A ladder of bounds on the lowest ¹A₁, ³B₂ and ³A₁ levels of two electrons on three charges 3/4 (isosceles triangle with apex angle 90°, R = 4 bohr)

Two electrons move in the continuum around fixed point charges: X(1) and X(3) are each a distance R from X(2), at an angle of 90°, where R = 4. In atomic units Ĥ = h₁ + h₂ + 1/r₁₂, with h = −∇²/2 − (3/4)/r_X(1) − (3/4)/r_X(2) − (3/4)/r_X(3). Energies omit the Coulomb energy among the centres, 2·(9/16)/4 + (9/16)/5.657 ≈ 0.381. The point group is C2v, with X(1) at (0, 2.83, −0.94), X(2) at (0, 0, 1.89) and X(3) at (0, −2.83, −0.94). In each of the sectors ¹A₁ (totally symmetric), ³B₂ (transforming like y) and ³A₁, the levels are E₀ ≤ E₁ ≤ …, with each multiplet counted once. Enclose E₀.

Bounds are rounded outwards (lower ones and ρ down, upper ones up). Percentage gaps come from the printed numbers.

The simplest bound unites the centres. With the hydrogen-like g_A = −∇²/2 − 2.25/r_A, h = (1/3)g_X(1) + (1/3)g_X(2) + (1/3)g_X(3), so dropping the repulsion and filling each g's shells gives at least −5.0625 for singlets (1s²) and −3.1640625 for triplets (1s 2s). The states of h below −0.129 are counted by the eigenvalues above 1 of its Birman–Schwinger kernel. Expanding that in 1518 Sturmians, with a bound on the rest, shows that eigenvalue number 29 is at most 0.965, so there are only 28: 12×a₁ + 7×b₂ + 6×b₁ + 3×a₂. Gaussian orbitals |i⟩ approximate those, and 2×b₁ + 5×a₁ + 3×b₂ + a₂ more allow for correlation. Bounds on their residuals prove h ≥ Σ eᵢ|i⟩⟨i| − 0.129(1 − P), where P projects on all 39. These are the main ones used below, with their radius about the centre of charge, their mean inverse distance from each kind of centre (which shows where they sit) and their e:

orbital | √⟨r²⟩ | ⟨1/r_X(1)⟩ | ⟨1/r_X(2)⟩ | e
1a₁ | 2.70 | 0.35 | 0.58 | −0.7011
1b₂ | 3.51 | 0.50 | 0.26 | −0.5770
2a₁ | 3.39 | 0.38 | 0.52 | −0.5314
3a₁ | 4.7 | 0.27 | 0.25 | −0.3301
2b₂ | 5.1 | 0.24 | 0.27 | −0.2930
4a₁ | 5.9 | 0.21 | 0.20 | −0.2898
5a₁ | 5.8 | 0.20 | 0.25 | −0.2494
3b₂ | 7.3 | 0.20 | 0.16 | −0.2415

¹A₁ has 17·18/2 (a₁⊗a₁) + 10·11/2 (b₂⊗b₂) + 8·9/2 (b₁⊗b₁) + 4·5/2 (a₂⊗a₂) = 254 configurations. ³B₂ has 17·10 (a₁⊗b₂) + 8·4 (b₁⊗a₂) = 202 configurations. ³A₁ has 17·16/2 (a₁⊗a₁) + 10·9/2 (b₂⊗b₂) + 8·7/2 (b₁⊗b₁) + 4·3/2 (a₂⊗a₂) = 215 configurations. Without repulsion a configuration has its bare energy, the sum of its e. A state with an electron outside P is only known to lie above −0.7011 − 0.129 = −0.8301, a ceiling on every bound from these orbitals. Bazley's projection restores part of the repulsion: by Cauchy–Schwarz, 1/r₁₂ is at least the operator that is (Q r₁₂ Q)⁻¹ on a set Q of configurations and 0 elsewhere, so that replacement lowers every level.

Alone in Q, a configuration is lifted by 1/⟨r₁₂⟩, which is less than its true ⟨1/r₁₂⟩, while the others stay at their bare energies. The lowest few are:

sector | configuration | bare | ⟨r₁₂⟩ | bare + 1/⟨r₁₂⟩ | ⟨1/r₁₂⟩
¹A₁ | (1a₁)² | −0.7011 − 0.7011 = −1.4022 | 3.397 | −1.11 | 0.391
¹A₁ | 1a₁ 2a₁ | −0.7011 − 0.5314 = −1.2325 | 3.354 | −0.93 | 0.435
¹A₁ | (1b₂)² | −0.5770 − 0.5770 = −1.1540 | 4.321 | −0.92 | 0.353
¹A₁ | (2a₁)² | −0.5314 − 0.5314 = −1.0628 | 4.350 | −0.83 | 0.328
³B₂ | 1a₁ 1b₂ | −0.7011 − 0.5770 = −1.2781 | 4.912 | −1.07 | 0.229
³B₂ | 1b₂ 2a₁ | −0.5770 − 0.5314 = −1.1084 | 5.281 | −0.92 | 0.214
³B₂ | 1a₁ 2b₂ | −0.7011 − 0.2930 = −0.9941 | 5.257 | −0.80 | 0.224
³B₂ | 1a₁ 3b₂ | −0.7011 − 0.2415 = −0.9426 | 7.417 | −0.81 | 0.159
³A₁ | 1a₁ 2a₁ | −0.7011 − 0.5314 = −1.2325 | 4.521 | −1.01 | 0.249
³A₁ | 1a₁ 3a₁ | −0.7011 − 0.3301 = −1.0312 | 5.151 | −0.84 | 0.227
³A₁ | 1a₁ 4a₁ | −0.7011 − 0.2898 = −0.9909 | 6.155 | −0.83 | 0.188
³A₁ | 1a₁ 5a₁ | −0.7011 − 0.2494 = −0.9505 | 6.030 | −0.78 | 0.198

With Q made of all configurations of the lowest orbitals (23 s in all), each sector's first two levels are bounded as follows:

orbitals | size of Q in ¹A₁ | E₀ ≥ | E₁ ≥ | size of Q in ³B₂ | E₀ ≥ | E₁ ≥ | size of Q in ³A₁ | E₀ ≥ | E₁ ≥
1 | 1 | −1.2325 | −1.1540 | 0 | −1.2781 | −1.1084 | 0 | −1.2325 | −1.0312
2 | 2 | −1.2325 | −1.1103 | 1 | −1.1084 | −1.0746 | 0 | −1.2325 | −1.0312
3 | 4 | −1.1159 | −1.0312 | 2 | −1.0751 | −0.9941 | 1 | −1.0312 | −1.0114
4 | 5 | −1.1152 | −1.0312 | 2 | −1.0751 | −0.9941 | 1 | −1.0312 | −1.0114
6 | 10 | −1.1131 | −0.9909 | 6 | −1.0717 | −0.9426 | 4 | −1.0100 | −0.9909
9 | 20 | −1.1115 | −0.9586 | 11 | −1.0712 | −0.9426 | 11 | −1.0078 | −0.9289
13 | 34 | −1.1111 | −0.9569 | 21 | −1.0701 | −0.9094 | 21 | −1.0066 | −0.8844
28 | 133 | −1.1102 | −0.9557 | 102 | −1.0691 | −0.9082 | 105 | −1.0052 | −0.8412
33 | 184 | −1.1083 | −0.9542 | 147 | −1.0677 | −0.9067 | 151 | −1.0035 | −0.8405
39 | 254 | −1.1070 | −0.9516 | 202 | −1.0665 | −0.9044 | 215 | −1.0011 | −0.8401

For a normalized ψ of K symmetrized correlated Gaussians, λ = ⟨Ĥ⟩ is an upper bound and r = (Ĥ − λ)ψ is the residual. If λ < ρ ≤ E₁, then (Ĥ − E₀)(Ĥ − ρ) ≥ 0, which gives Temple's E₀ ≥ λ − ‖r‖²/(ρ − λ). Even with half its kinetic energy, h is certified to stay above −1.02. So with T the electrons' kinetic energy and any s > 0, Ĥ + c ≥ (T + s)/2 for c = 2.04 + s/2. Dividing the product by Ĥ + c discounts the residual's short wavelengths, and gives the weighted bound E₀ ≥ λ − μ(ρ + c)/(ρ − λ) for a certified μ ≥ 2⟨r|(T + s)⁻¹|r⟩. Both norms are rounded up far enough to cover the rounding of λ.

¹A₁ has ρ = −0.952, s = 0.5 and c = 2.29:

K | λ | ‖r‖² | μ | Temple's bound | weighted bound | seconds
4 | −1.084 | 0.153 | 0.0362 | −2.25 | −1.451 | 0.07
8 | −1.0986 | 0.107 | 0.0107 | −1.829 | −1.1963 | 0.2
16 | −1.1023 | 0.0630 | 0.00289 | −1.522 | −1.1281 | 0.4
32 | −1.10353 | 0.0308 | 0.000494 | −1.307 | −1.10790 | 0.9
64 | −1.103708 | 0.0122 | 6.35×10⁻⁵ | −1.1842 | −1.104269 | 2.6
128 | −1.1037293 | 0.00507 | 6.77×10⁻⁶ | −1.1372 | −1.1037891 | 9.0
256 | −1.10373155 | 0.00186 | 8.43×10⁻⁷ | −1.1160 | −1.10373899 | 35

In the last row ρ − λ = 0.15173155, so the weighted bound subtracts 8.43×10⁻⁷·1.338/0.15173155 ≤ 0.00000744.

³B₂ has ρ = −0.905, s = 0.5 and c = 2.29:

K | λ | ‖r‖² | μ | Temple's bound | weighted bound | seconds
4 | −1.050 | 0.143 | 0.0234 | −2.037 | −1.274 | 0.08
8 | −1.0608 | 0.0923 | 0.00829 | −1.654 | −1.1345 | 0.2
16 | −1.0640 | 0.0552 | 0.00188 | −1.412 | −1.0804 | 0.4
32 | −1.06477 | 0.0286 | 0.000265 | −1.244 | −1.06707 | 0.9
64 | −1.064875 | 0.0108 | 2.99×10⁻⁵ | −1.1325 | −1.065135 | 2.7
128 | −1.0648860 | 0.00431 | 3.28×10⁻⁶ | −1.0919 | −1.0649145 | 9.0
256 | −1.06488705 | 0.00221 | 5.33×10⁻⁷ | −1.0788 | −1.06489167 | 45

In the last row ρ − λ = 0.15988705, so the weighted bound subtracts 5.33×10⁻⁷·1.385/0.15988705 ≤ 0.00000462.

³A₁ has ρ = −0.841, s = 0.5 and c = 2.29:

K | λ | ‖r‖² | μ | Temple's bound | weighted bound | seconds
4 | −0.983 | 0.162 | 0.0256 | −2.13 | −1.245 | 0.09
8 | −0.9932 | 0.124 | 0.0103 | −1.808 | −1.0913 | 0.2
16 | −0.9971 | 0.0706 | 0.00282 | −1.450 | −1.0233 | 0.6
32 | −0.99826 | 0.0380 | 0.000517 | −1.240 | −1.00303 | 1.3
64 | −0.998456 | 0.0179 | 7.96×10⁻⁵ | −1.113 | −0.999189 | 3.3
128 | −0.9984843 | 0.00686 | 8.68×10⁻⁶ | −1.0421 | −0.9985642 | 9.7
256 | −0.9984870 | 0.00206 | 1.82×10⁻⁶ | −1.0116 | −0.9985038 | 30

In the last row ρ − λ = 0.1574870, so the weighted bound subtracts 1.82×10⁻⁶·1.449/0.1574870 ≤ 0.0000168.

Here are the lower bounds together. In brackets is each one's gap to the best upper bound, relative to the ionization energy (the ion's ground energy, from a separate trial function, less this level's upper bound: −0.701 + 1.103 = 0.402 for ¹A₁, −0.701 + 1.064 = 0.363 for ³B₂, −0.701 + 0.998 = 0.297 for ³A₁).

method | ¹A₁ | ³B₂ | ³A₁
united centres | −5.063 (985%) | −3.165 (579%) | −3.165 (729%)
bare | −1.4022 (74%) | −1.2781 (59%) | −1.2325 (79%)
Bazley, one configuration | −1.2325 (32%) | −1.1084 (12%) | −1.0312 (11%)
Bazley, 39 orbitals | −1.1070 (0.81%) | −1.0665 (0.44%) | −1.0011 (0.88%)
Temple | −1.1160 (3.1%) | −1.0788 (3.8%) | −1.0116 (4.4%)
weighted | −1.10373899 (0.0019%) | −1.06489167 (0.0013%) | −0.9985038 (0.0057%)
E₀ ∈ | [−1.10373899, −1.10373155] | [−1.06489167, −1.06488705] | [−0.9985038, −0.9984870]

³B₂ − ¹A₁ is in [0.03883988, 0.03885194], and the first row whose bound on ³B₂ proves that order is "Bazley, 39 orbitals". ³A₁ − ¹A₁ is in [0.10522775, 0.10525199], and the first row whose bound on ³A₁ proves that order is "Bazley, one configuration". Adding at most 0.381 for the centres puts ¹A₁ below −0.722, at least 0.159 below separated centres with one 1s electron on a charge 3/4 and one 1s electron on another charge 3/4 (−9/32 − 9/32 = −0.5625), which is not the only way to break up. Adding at most 0.381 for the centres puts ³B₂ below −0.683, at least 0.120 below separated centres with one 1s electron on a charge 3/4 and one 1s electron on another charge 3/4. The lowest triplet is ³B₂, as the same methods give ³A₁ ≥ −0.9985038, ³B₁ ≥ −0.8634 and at least −0.8301 in every other sector. The last trial functions have these means, which are not bounds (Σ runs over the electrons, and equivalent centres are averaged):

state | kinetic energy | r₁₂ | 1/r₁₂ | Σ1/r_X(1) | Σ1/r_X(2)
¹A₁ | 0.482 | 4.90 | 0.238 | 0.787 | 0.857
³B₂ | 0.582 | 5.55 | 0.198 | 0.869 | 0.724
³A₁ | 0.614 | 5.10 | 0.218 | 0.703 | 1.035